Lattice gas on the Cairo pentagonal lattice, with a hard core, V₂, V₃, V₅, ε_A and ε_B

The infinite Cairo pentagonal lattice has sites (0,0), (4,4) of type A and (1,−3), (−3,−1), (3,1), (−1,3) of type B, repeated with periods (8,0) and (0,8), with metric R² = x² + y². Each site has an occupation n = 0 or 1, and H = Σ V nᵢnⱼ, counting each pair once, with couplings labelled by symmetry class. No two particles may form a pair of class 1. A particle also costs ε_A on type A and ε_B on type B.

class | R² | example | pairs per site
1 | 8 | (5,−1) to (3,1), B–B | 1/3
2 | 10 | (0,0) to (3,1), A–B | 4/3
3 | 20 | (3,1) to (−1,3), B–B | 4/3
5 | 32 | (0,0) to (4,4), A–A | 2/3

Bound the least energy per site E₀ at each density θ from 0 to close packing, for (V₂, V₃, V₅, ε_A, ε_B) = (20, 20, 3, 0, 4), (5, 3, −1, 4, 0), (10, 6, 11, 9, 0) and (20, 6, 1, 10, 0).

With spatial averages θ = ⟨n⟩ and P = ⟨nᵢnⱼ⟩, the energy per site is E = (4/3)V₂P₂ + (4/3)V₃P₃ + (2/3)V₅P₅ + (1/3)ε_A θ_A + (2/3)ε_B θ_B. An inequality that holds in every state of a small cluster can be averaged over all the cluster's symmetry images. That makes it a linear constraint on these moments in any configuration, periodic or not. Below, a, b, c, … are the values on a cluster's sites, in order, and brackets give the classes of their pairs. Coexisting domains of two structures attain the chord between their points (θ, E). Kanamori's method proves a chord to be E₀ by writing E minus the chord as a sum of nonnegative terms. Overall θ = (θ_A + 2θ_B)/3.

For (20, 20, 3, 0, 4), E = (8/3)θ_B + (80/3)P₂ + (80/3)P₃ + 2P₅. A search of periodic cells suggests these structures, with moments (θ_A, θ_B, P₂, P₃, P₅):
I: the empty lattice; (0, 0, 0, 0, 0); θ = 0, E = 0
II: particles only where x ≡ 4 mod 8 (6-site cell); (1/2, 0, 0, 0, 0); θ = 1/6, E = 0
III: particles only where x + y ≡ 0, 6, 10 mod 16 (12-site cell); (1/2, 1/4, 0, 0, 1/4); θ = 1/3, E = 7/6
IV: particles only where y ≡ 0, 1, 2 mod 6 (18-site cell); (2/3, 1/3, 1/6, 0, 1/3); θ = 4/9, E = 6
V: vacancies only where y ≡ 1, 3 mod 6 (18-site cell); (1, 1/3, 1/3, 0, 1); θ = 5/9, E = 106/9
VI: vacancies only where x ≡ 1 mod 4 (6-site cell); (1, 1/2, 1/2, 1/4, 1); θ = 2/3, E = 70/3

Chord I–II is exact, as E = (8/3)θ_B + (80/3)P₂ + (80/3)P₃ + 2P₅ ≥ 0.
On the triangle a (0,0), b (3,1), c (4,4) [types ABA; ab, bc in class 2; ac in 5], the integer N = a+b+c has ⟨N⟩ = 2θ_A + θ_B and ⟨N²⟩ = 2θ_A + θ_B + 4P₂ + 2P₅, so (N−1)(N−2) ≥ 0 gives L₁ = 1 − 2θ_A − θ_B + 2P₂ + P₅ ≥ 0.
On the triangle a (5,−1), b (0,0), c (4,4) [types BAA; ab, ac in a further class 4, with R² = 26; bc in 5], (b+c−a)(b+c−a−1) ≥ 0 gives θ_B + P₅ − 2P₄ ≥ 0. On a (0,0), b (3,1), c (−1,3), d (4,4), e (1,5) [types ABBAB; ce excluded; ab, ac, bd, de in 2; bc, be in 3; ae, cd in 4; ad in 5], N = a+b+c+d+e has ⟨N⟩ = 2θ_A + 3θ_B and ⟨N²⟩ = 2θ_A + 3θ_B + 8P₂ + 4P₃ + 2P₅ + 4P₄, so (N−1)(N−2) ≥ 0 gives 1 − 2θ_A − 3θ_B + 4P₂ + 2P₃ + P₅ + 2P₄ ≥ 0. Adding these two cancels P₄ and leaves L₂ = 1 − 2θ_A − 2θ_B + 4P₂ + 2P₃ + 2P₅ ≥ 0.
Chord II–III is exact, as E − (7θ − 7/6) = (1/3)L₁ + (5/6)L₂ + (68/3)P₂ + 25P₃ ≥ 0.
On (0,0), (3,1), (−1,3) [types ABB; ab, ac in 2; bc in 3], (a+b+c−1)(a+b+c−2) ≥ 0 gives L₃ = 1 − θ_A − 2θ_B + 2P₂ + P₃ ≥ 0.
On a (1,−3), b (5,−1), c (0,0), d (3,1), e (4,4) [types BBABA], add these lines, whose means follow the arrows:
  −2c → −2θ_A
  −b − 2(a + d) → −5θ_B
  2(ac + cd) → 4P₂
  2(ab + ad) → 4P₃
  ce → P₅
  bc − be → 0, in class 4
Over 24 allowed states the least sum is −2, so L₄ = 2 − 2θ_A − 5θ_B + 4P₂ + 4P₃ + P₅ ≥ 0.
Chord III–IV is exact, as E − ((87/2)θ − 40/3) = (7/6)L₁ + (21/2)L₃ + (5/6)L₄ + (77/6)P₃ ≥ 0.
On (0,0), (4,4) [types AA; in class 5], L₅ = ⟨(1−a)(1−b)⟩ = 1 − 2θ_A + P₅ ≥ 0.
On (3,1), (−1,3), (1,5) [types BBB; bc excluded; ab, ac in 3], (a+b+c−1)(a+b+c−2) ≥ 0 gives L₆ = 1 − 3θ_B + 2P₃ ≥ 0.
Chord IV–V is exact, as E − (52θ − 154/9) = (40/3)L₃ + 2L₅ + (16/9)L₆ + (88/9)P₃ ≥ 0.
On (0,0), (3,1) [types AB; in class 2], L₇ = ⟨(1−a)(1−b)⟩ = 1 − θ_A − θ_B + P₂ ≥ 0.
Chord V–VI is exact, as E − (104θ − 46) = 2L₅ + (40/3)L₆ + (80/3)L₇ + 4(1 − θ_A) ≥ 0.
On (5,−1), (3,1) [types BB; excluded], L₈ = ⟨(1−a)(1−b)⟩ = 1 − 2θ_B ≥ 0.
Also 2/3 − θ = (1/3)L₈ + (1/3)(1 − θ_A), so VI is close-packed.

So at chemical potential μ the ground state has θ = 1/6 for 0 < μ < 7, θ = 1/3 for 7 < μ < 87/2, θ = 4/9 for 87/2 < μ < 52 and θ = 5/9 for 52 < μ < 104. A linear program at fixed θ also bounds E₀, starting from the range that the one-site moments leave each term alone (Fréchet's inequalities). The table gives its bound at the θ of II, III, IV, V and VI as larger clusters are admitted, and the worst gap there, relative to |E| = 70/3 of VI.

θ | 1/6 | 1/3 | 4/9 | 5/9 | 2/3 | gap
each term alone (Fréchet) | 0 | 2/3 | 10/9 | 58/9 | 50/3 | 29%
plus L on ≤ 2 sites | 0 | 2/3 | 10/9 | 58/9 | 50/3 | 29%
plus L on ≤ 3 sites | 0 | 8/9 | 6 | 106/9 | 70/3 | 1.2%
plus L on ≤ 5 sites | 0 | 7/6 | 6 | 106/9 | 70/3 | 0

For (5, 3, −1, 4, 0), E = (4/3)θ_A + (20/3)P₂ + 4P₃ − (2/3)P₅. The candidates are:
I: θ = 0, E = 0
VII: particles only where y ≡ 1 mod 6 (18-site cell); (0, 1/3, 0, 0, 0); θ = 2/9, E = 0
III: θ = 1/3, E = 1/2
VIII: particles only at (1,−3), (5,−1), (−5,1), (−1,3), (4,4), with periods (8,8), (8,−8) (12-site cell); (1/4, 1/2, 0, 1/4, 0); θ = 5/12, E = 4/3
V: θ = 5/9, E = 26/9
IX: vacancies only at (5,−1), (0,0), (−5,1), (7,3), (1,5), with periods (8,8), (8,−8) (12-site cell); (3/4, 1/2, 1/4, 1/4, 1/2); θ = 7/12, E = 10/3
VI: θ = 2/3, E = 5

On the sites of L₅, L₉ = ⟨b(1−a)⟩ = θ_A − P₅ ≥ 0.
Chord I–VII is exact, as E = (2/3)L₉ + (2/3)θ_A + (20/3)P₂ + 4P₃ ≥ 0.
On a (0,0), b (3,1), c (−1,3), d (4,4), e (1,5) [types ABBAB], add:
  −2(b + c + e) → −6θ_B
  2(ac + de) + ab + bd → 6P₂
  2(bc + be) → 4P₃
  −2ad → −2P₅
Over 24 allowed states the least sum is −2, so L₁₀ = 1 − 3θ_B + 3P₂ + 2P₃ − P₅ ≥ 0.
On a (1,−3), b (−3,−1), c (5,−1), d (0,0), e (3,1), f (−1,3), g (7,3) [types BBBABBB], add:
  −d → −θ_A
  −(a + c + f + g) − 2e → −6θ_B
  ad + bd + de + df → 4P₂
  ac + ae + bf + cg + ef + eg → 6P₃
  fg − bc → 0, in a further class 9, with R² = 64
Over 96 allowed states the least sum is −2, so L₁₁ = 2 − θ_A − 6θ_B + 4P₂ + 6P₃ ≥ 0.
Chord VII–III is exact, as E − ((9/2)θ − 1) = (2/3)L₁₀ + (1/6)L₁₁ + 4P₂ + (5/3)P₃ ≥ 0.
Chord III–VIII is exact, as E − (10θ − 17/6) = (1/18)L₂ + (5/3)L₃ + (1/9)L₄ + (8/9)L₁₀ ≥ 0.
On a (4,4), b (0,0), c (−1,3), d (1,5) [types AABB; cd excluded; bc, da in 2; ab in 5], one of a = b, b ≠ c, c ≠ d, d ≠ a must fail. Their failure rates obey (2θ_A − 2P₅) + 2(1 − θ_A − θ_B + 2P₂) + (1 − 2θ_B) ≥ 1, or L₁₂ = 1 − 2θ_B + 2P₂ − P₅ ≥ 0.
Chord VIII–V is exact, as E − ((56/5)θ − 10/3) = (12/5)L₃ + (4/15)L₆ + (8/15)L₁₀ + (2/15)L₁₂ ≥ 0.
Chord V–IX is exact, as E − (16θ − 6) = (4/3)L₃ + (4/3)L₅ + (4/3)L₆ + 2L₁₂ ≥ 0.
Chord IX–VI is exact, as E − (20θ − 25/3) = (8/3)L₅ + 2L₆ + (1/3)L₈ + (10/3)L₁₂ ≥ 0.
So θ = 2/9 for 0 < μ < 9/2, θ = 1/3 for 9/2 < μ < 10, θ = 5/12 for 10 < μ < 56/5, θ = 5/9 for 56/5 < μ < 16 and θ = 7/12 for 16 < μ < 20. At θ = 2/3 the linear program's bound, with Fréchet's inequalities always kept, drops from 5 to 4 without L₆ and 44/9 without L₈. No other single L matters there.

For (10, 6, 11, 9, 0), E = 3θ_A + (40/3)P₂ + 8P₃ + (22/3)P₅. The candidates are:
I: θ = 0, E = 0
VII: θ = 2/9, E = 0
X: particles only where 4x + 3y ≡ 0, 3, 9, 17, 19, 20, 21, 23, 31, 37 mod 40 (30-site cell); (1/5, 2/5, 0, 1/10, 0); θ = 1/3, E = 7/5
VIII: θ = 5/12, E = 11/4
XI: particles only where x ≡ 0, 3, 7 mod 8 (6-site cell); (1/2, 1/2, 1/4, 1/4, 0); θ = 1/2, E = 41/6
IX: θ = 7/12, E = 45/4
VI: θ = 2/3, E = 19

Chord I–VII is exact, as E = 3θ_A + (40/3)P₂ + 8P₃ + (22/3)P₅ ≥ 0.
Chord VII–X is exact, as E − ((63/5)θ − 14/5) = (2/5)L₆ + (6/5)L₁₁ + (128/15)P₂ + (22/3)P₅ ≥ 0.
Chord X–VIII is exact, as E − ((81/5)θ − 4) = (6/5)L₂ + (14/5)L₆ + (128/15)P₂ + (74/15)P₅ ≥ 0.
Chord VIII–XI is exact, as E − (49θ − 53/3) = (20/3)L₁ + 4L₆ + 7L₈ + (2/3)P₅ ≥ 0.
Chord XI–IX is exact, as E − (53θ − 59/3) = (20/3)L₁ + (2/3)L₅ + 4L₆ + (25/3)L₈ ≥ 0.
Chord IX–VI is exact, as E − (93θ − 43) = 14L₅ + 4L₆ + (55/3)L₈ + (20/3)L₁₂ ≥ 0.
So θ = 2/9 for 0 < μ < 63/5, θ = 1/3 for 63/5 < μ < 81/5, θ = 5/12 for 81/5 < μ < 49, θ = 1/2 for 49 < μ < 53 and θ = 7/12 for 53 < μ < 93. At θ = 2/3 the linear program's bound drops from 19 to 17 without L₆ and 54/5 without L₈. No other single L matters there.

For (20, 6, 1, 10, 0), E = (10/3)θ_A + (80/3)P₂ + 8P₃ + (2/3)P₅. The candidates are:
I: θ = 0, E = 0
VII: θ = 2/9, E = 0
X: θ = 1/3, E = 22/15
VIII: θ = 5/12, E = 17/6
IX: θ = 7/12, E = 23/2
VI: θ = 2/3, E = 58/3

Chord I–VII is exact, as E = (10/3)θ_A + (80/3)P₂ + 8P₃ + (2/3)P₅ ≥ 0.
Chord VII–X is exact, as E − ((66/5)θ − 44/15) = (4/5)L₆ + (16/15)L₁₁ + (112/5)P₂ + (2/3)P₅ ≥ 0.
Chord X–VIII is exact, as E − ((82/5)θ − 4) = (16/15)L₂ + (22/15)L₆ + (22/15)L₁₀ + 18P₂ ≥ 0.
Chord VIII–IX is exact, as E − (52θ − 113/6) = 7L₁ + 4L₆ + (3/2)L₈ + (19/3)L₁₂ ≥ 0.
Chord IX–VI is exact, as E − (94θ − 130/3) = 14L₅ + 4L₆ + 12L₈ + (40/3)L₁₂ ≥ 0.
So θ = 2/9 for 0 < μ < 66/5, θ = 1/3 for 66/5 < μ < 82/5, θ = 5/12 for 82/5 < μ < 52 and θ = 7/12 for 52 < μ < 94. At θ = 2/3 the linear program's bound drops from 58/3 to 52/3 without L₆ and 224/15 without L₈. No other single L matters there.

The searches whose results were kept took 0.6 s.